The saturation field of a Heisenberg magnet on an infinite decorated chain of four sites per cell

Site i has spin sᵢ and spin vector Sᵢ (ħ = 1). H is the sum of h over all shifts of the site numbers by multiples of 4. When −BΣᵢ Sᵢᶻ is added, the fully polarized state is a ground state exactly when B ≥ B*. Enclose B* for
  (a) h = S₁·S₂ + S₁·S₅ + S₂·S₃ + S₂·S₅ + S₃·S₄ + S₃·S₆ + S₄·S₆, with spin 3/2 on sites 1 and 2; 1/2 on sites 3 and 4
  (b) h = S₁·S₂ + 2S₁·S₅ + S₂·S₃ + 2S₂·S₅ + S₃·S₄ + S₃·S₆ + S₄·S₆, with all spins 1/2
  (c) h = S₁·S₂ + S₁·S₅ + S₂·S₃ + S₂·S₅ + S₃·S₄ + S₃·S₆ + S₄·S₆, with spin 1 on sites 1, 2 and 4; 1/2 on site 3
  (d) h = S₁·S₂ + 3S₁·S₅ + 2S₂·S₃ + S₂·S₅ + 2S₃·S₄ + 2S₃·S₆ + S₄·S₆, with all spins 1/2

Bounds are rounded outwards (lower ones down, upper ones up). Percentages come from the rounded numbers as printed.

(a) Put nᵢ = sᵢ − Sᵢᶻ ≥ 0 and let J be the couplings. Counted from the polarized state, the energy is Σ Jnᵢnⱼ + Σ (B − Σⱼ Jsⱼ)nᵢ plus the transverse exchange. With |A|² = A†A, that exchange is the cross part of W/2, where
  W = |S₂⁺ + S₃⁺|² + |S₁⁺ + S₂⁺ + S₅⁺|² + |S₃⁺ + S₄⁺ + S₆⁺|² + translates.
The rest of W is Σ κᵢSᵢ⁻Sᵢ⁺, and Sᵢ⁻Sᵢ⁺ = nᵢ(2sᵢ + 1 − nᵢ) ≤ 2sᵢnᵢ. Both W and Σ Jnᵢnⱼ are nonnegative and can be dropped. So no number of flips lowers the energy once B ≥ Σⱼ Jsⱼ + κᵢsᵢ at every site:
site | Σⱼ Jsⱼ | κᵢ | field
1 | 6 | 1 + 1 = 2 | 9
2 | 9/2 | 1 + 1 + 1 = 3 | 9
3 | 7/2 | 1 + 1 = 2 | 9/2
4 | 2 | 1 | 5/2
So B* ≤ 9.

One magnon, made by Σ uᵢSᵢ⁻, lowers the energy if B < Σ Jsᵢsⱼ(uᵢ − uⱼ)²/Σ sᵢuᵢ². With u = (1, 0, 0, 0), changing sign from cell to cell,
  B* ≥ [(9/2)·1² + (9/4)·2²]/[(3/2)·1²] = 9. The bounds meet, so B* = 9.

(b) Now
  W = (1/4)|S₂⁺ + 4S₃⁺|² + (1/4)|4S₂⁺ + S₅⁺|² + (1/8)|4S₃⁺ + S₆⁺|² + (1/8)|4S₄⁺ + S₆⁺|² + (1/2)|2S₁⁺ + S₂⁺ + 2S₅⁺|² + (1/4)|2S₃⁺ + 2S₄⁺ + S₆⁺|² + translates.
It is enough that B reach these fields:
site | Σⱼ Jsⱼ | κᵢ | field
1 | 7/2 | 1/4 + 2 + 2 = 17/4 | 45/8
2 | 3 | 1/4 + 4 + 1/8 + 1/8 + 1/2 + 1/4 = 21/4 | 45/8
3 | 3/2 | 4 + 2 + 1 = 7 | 5
4 | 1 | 2 + 1 = 3 | 5/2
So B* ≤ 45/8.

With u = (4, 1, 0, 0), changing sign from cell to cell,
  B* ≥ [(1/4)·3² + (1/2)·8² + (3/4)·1² + (1/2)·5²]/[(1/2)·4² + (1/2)·1²] = 95/17 ≥ 5.5882.

Hence 5.5882 ≤ B* ≤ 5.625, a gap of 0.66% of the lower bound.

(c) Now
  W = (1/3)|S₂⁺ + 3S₃⁺|² + (1/4)|2S₃⁺ + S₆⁺|² + (1/6)|3S₄⁺ + S₆⁺|² + |S₁⁺ + S₂⁺ + S₅⁺|² + (1/4)|2S₃⁺ + 2S₄⁺ + S₆⁺|² + translates.
It is enough that B reach these fields:
site | Σⱼ Jsⱼ | κᵢ | field
1 | 4 | 1 + 1 = 2 | 6
2 | 4 | 1/3 + 1/4 + 1/6 + 1 + 1/4 = 2 | 6
3 | 3 | 3 + 1 + 1 = 5 | 11/2
4 | 3/2 | 3/2 + 1 = 5/2 | 4
So B* ≤ 6.

With u = (1, 0, 0, 0), changing sign from cell to cell,
  B* ≥ [2·1² + 2²]/[1²] = 6. The bounds meet, so B* = 6.

(d) Now
  W = 2|S₁⁺ + S₅⁺|² + 2|S₂⁺ + S₃⁺|² + |S₃⁺ + S₄⁺|² + |S₃⁺ + S₆⁺|² + |S₁⁺ + S₂⁺ + S₅⁺|² + |S₃⁺ + S₄⁺ + S₆⁺|² + translates.
It is enough that B reach these fields:
site | Σⱼ Jsⱼ | κᵢ | field
1 | 4 | 2 + 2 + 1 + 1 = 6 | 7
2 | 7/2 | 2 + 1 + 1 + 1 = 5 | 6
3 | 3 | 2 + 1 + 1 + 1 = 5 | 11/2
4 | 3/2 | 1 + 1 = 2 | 5/2
So B* ≤ 7.

With u = (1, 0, 0, 0), changing sign from cell to cell,
  B* ≥ [(1/2)·1² + (3/4)·2²]/[(1/2)·1²] = 7. The bounds meet, so B* = 7.